24 spin-polarized electrons in a two-dimensional parabolic dot

N = 24 spin-polarized electrons have H = Σ½(pᵢ² + rᵢ²) + ΣV(rᵢⱼ) on ℝ², in oscillator units, with V = 4/r for each of 276 pair distances r. The ratio of the oscillator length to the effective Bohr radius is thus 4. E is the ground-state energy.

Bounds are rounded outwards (lower ones down, upper ones up), and the constants in the tangent and Onsager bounds in the safe direction. Gaps come from the printed numbers.

Filling shells gives 1 × 1 + 2 × 2 + 3 × 3 + 4 × 4 + 5 × 5 + 6 × 6 + 3 × 7 = 112 for V = 0, of which 111 is internal. Keeping fractions x of the internal kinetic energy and y of the trap leaves 111√(xy).

Tangent: convexity in r² gives 1/r ≥ 3/(2 × 4.85) − r²/(2 × 4.85³). Over 276 pairs that uses 24 × 4/4.85³ ≤ 0.84149 of the trap, so E ≥ 1 + 111√0.15851 + 1656/4.85, at least 386.63.

Pairs: give them 0.2 of the kinetic energy and 0.87 of the trap, as 0.4p²/24 + 0.87r²/48 + 4/r each. Its levels are certified to be at least 1.2817 in odd states. So E ≥ 1 + 111√(0.8 × 0.13) + 276 × 1.2817 ≥ 390.54. Giving them everything, as Hall and Post do, yields 383.61.

Onsager: centre a countercharge 24 on the centre of mass, ρ = 0, with surface density ∝ √(6.4² − ρ²). In the plane its potential is at least 18π(1 − ρ²/81.92)/6.4, and its self-energy is 172.8π/6.4. Spreading each electron on a sphere of radius 6.4/√72 costs at most √72/6.4. As field energy is positive, ΣV + 0.86287 × ½Σρᵢ² ≥ 4 × (127.234 − 31.820) up to rounding, so E ≥ 1 + 111√0.13713 + 381.656, at least 423.76.

From above, average the C(7, 3) determinants of least quanta at internal frequency Ω. By relative quanta q, with 1/r in units of √(πΩ/2):
q | pairs | ⟨1/r⟩ | product
1 | 19749/256 | 1/2 | 38.572
3 | 21057/256 | 3/8 | 30.845
5 | 7989/128 | 5/16 | 19.504
7 | 4677/128 | 35/128 | 9.991
9 | 3825/256 | 63/256 | 3.677
11 | 693/256 | 231/1024 | 0.611
The sum is 103.200, so the energy is 1 + 55.5(Ω + 1/Ω) + 517.368√Ω, and Ω = 0.33 gives E ≤ 484.71.

Relative to the shift 484.71 − 112, the gaps are 26% for the tangent, 25% for pairs and 16% for Onsager, so 423.76 ≤ E ≤ 484.71.

For other N:
N | free | tangent point | tangent bound | radius | Onsager | Ω | upper
12 | 40 | 3.95 | 119.59 | 5.25 | 119.47 | 0.39 | 144.99
23 | 105 | 4.8 | 359.89 | 6.35 | 392.47 | 0.33 | 450.28
25 | 119 | 4.95 | 414.07 | 6.5 | 455.97 | 0.33 | 520.05
48 | 315 | 6.05 | 1234.17 | 7.95 | 1449.15 | 0.29 | 1591.22